The ground state's angular momentum in a quantum ring in a non-uniform field

The Hamiltonian H = (−i∇ − A)² acts on the continuum ring 1/3 < r < 1, with ∂ψ/∂r = 0 at r = 1/3 and ψ = 0 at r = 1. The field is B = 10 − 16r², in the hole too, so A_φ = 5r − 4r³. Which angular factor e^(imφ) has the lowest level E, and what is E?

Bounds are rounded outwards (lower ones down, upper ones up). Gaps come from the printed numbers.

The enclosed flux is Φ = 5r² − 4r⁴ quanta, and sector m has the potential (m − Φ)²/r². Since 41/81 ≤ Φ ≤ 1.5625, any m < 0 or m > 2 has a higher potential everywhere than the nearer of those two, and can't be lowest. Put r = 1/3 + (2/3)x and call the radial function f(x). For f > 0 obeying the boundary conditions, a sector's lowest level lies within the range of Hf/f (Barta). When its numerator and denominator are expanded in x^j(1 − x)^(n − j), with n the larger degree, Hf/f is a weighted mean of the ratios of their coefficients. Numerical solutions suggest separating the sectors at 11.

m = 1: Hf = [−(6561 + 26244x + 26244x²)f″ − (13122 + 26244x)f′ + (6400 − 47360x + 60736x² + 140416x³ − 102848x⁴ − 161792x⁵ + 22528x⁶ + 65536x⁷ + 16384x⁸)f]/(2916 + 11664x + 11664x²), with f′(0) = 0.
  f = (1 − x)(7 + 7x − 5x²), f′ = −24x + 15x²,
  Hf/f = (101132 + 309349x + 621306x² + 822432x³ − 20352x⁴ − 1277280x⁵ − 230304x⁶ + 712704x⁷ + 230400x⁸ − 106496x⁹ − 40960x¹⁰)/(10206 + 51030x + 74358x² + 11664x³ − 29160x⁴).
The ratios are 101132/10206 ≈ 9.91, 1320669/153090 ≈ 8.63, 7956387/992898 ≈ 8.01, 29065284/3668328 ≈ 7.92, 70356276/8564292 ≈ 8.22, 115128054/13235724 ≈ 8.70, 125570250/13748940 ≈ 9.13, 88311060/9500328 ≈ 9.30, 38263752/4185918 ≈ 9.14, 9585621/1062882 ≈ 9.02, 1121931/118098 ≈ 9.50, all below 11.

m = 0: Hf = [−(6561 + 13122x)f″ − 13122f′ + (6724 + 35096x + 44976x² − 32480x³ − 79360x⁴ − 3072x⁵ + 28672x⁶ + 8192x⁷)f]/(2916 + 5832x).
  f = (1 − x)(5 + 5x − 7x² + 5x³ − 2x⁴), f′ = −24x + 36x² − 28x³ + 10x⁴,
  Hf/f = (47771 + 131007x − 49458x² + 126632x³ − 178000x⁴ − 7528x⁵ + 107792x⁶ − 31504x⁷ − 4096x⁸ + 23040x⁹ − 4096x¹⁰ − 4096x¹¹)/(3645 + 10935x + 2187x² − 6561x³ + 5832x⁴ − 2916x⁵).
The ratios are 47771/3645 ≈ 13.11, 656488/51030 ≈ 12.86, 3888017/312012 ≈ 12.46, 13459040/1106622 ≈ 12.16, 30539838/2547126 ≈ 11.99, 47719368/4018248 ≈ 11.88, 52268274/4452732 ≈ 11.74, 40072968/3475872 ≈ 11.53, 21107223/1875717 ≈ 11.25, 7336656/666306 ≈ 11.01, 1554957/139968 ≈ 11.11, 157464/13122 ≈ 12.00, all above 11.

m = 2: Hf = [−(6561 + 26244x + 26244x²)f″ − (13122 + 26244x)f′ + (58564 − 143264x + 6304x² + 223360x³ − 61376x⁴ − 161792x⁵ + 22528x⁶ + 65536x⁷ + 16384x⁸)f]/(2916 + 11664x + 11664x²).
  f = (1 − x)(7 + 7x + 17x² − 36x³ + 22x⁴ − 5x⁵), f′ = 20x − 159x² + 232x³ − 135x⁴ + 30x⁵,
  Hf/f = (139364 + 287479x + 3010250x² − 1100656x³ − 486776x⁴ + 1643646x⁵ − 4602096x⁶ + 2478960x⁷ + 2156928x⁸ − 1417376x⁹ − 388096x¹⁰ + 369664x¹¹ + 16384x¹² − 40960x¹³)/(10206 + 51030x + 106434x² + 87480x³ − 78732x⁴ − 88938x⁵ + 99144x⁶ − 29160x⁷).
The ratios are 139364/10206 ≈ 13.66, 2099211/183708 ≈ 11.43, 17330390/1514862 ≈ 11.44, 90843812/7545150 ≈ 12.04, 316961054/25173828 ≈ 12.59, 766087965/59095656 ≈ 12.96, 1319158908/100103364 ≈ 13.18, 1639774152/123769620 ≈ 13.25, 1471512096/111774654 ≈ 13.16, 943391853/72937908 ≈ 12.93, 422888526/33497550 ≈ 12.62, 127187172/10274526 ≈ 12.38, 23501502/1889568 ≈ 12.44, 2066715/157464 ≈ 13.13, all above 11.

So the ground state has m = 1. Polynomials fitted to flatten Hf/f about the numerical energies, checked exactly, for it and for m = 0, which lies about 3.46 higher:
degree | E ≥ | E ≤ | m = 0 level ≥ | ≤ | E's gap/splitting | seconds
3 | 8.2 | 10.0 | 10.0 | 13.1 | 0.52 | 0.01
4 | 8.3 | 10.2 | 9.8 | 13.2 | 0.55 | 0.01
6 | 8.46 | 8.92 | 12.01 | 12.28 | 0.13 | 0.02
8 | 8.671 | 8.693 | 12.137 | 12.153 | 0.0064 | 0.03
11 | 8.6810 | 8.6822 | 12.14481 | 12.14513 | 3.5e-4 | 0.04
15 | 8.6815784 | 8.6815877 | 12.1449711 | 12.1449738 | 2.7e-6 | 0.06

The candidate sectors' lowest levels are about 12.145 (m = 0), 8.682 (m = 1) and 12.663 (m = 2).

The lowest sector as B is scaled:
factor | m | lower | upper
0.3 | 0 | 8.6345 | 8.6346
0.55 | 1 | 9.2883 | 9.2884
0.85 | 1 | 8.7131 | 8.7132
1 | 1 | 8.6815 | 8.6816
1.1 | 1 | 8.7548 | 8.7549
So E is lower at factor 0.85 than at 0.55, although the field is stronger.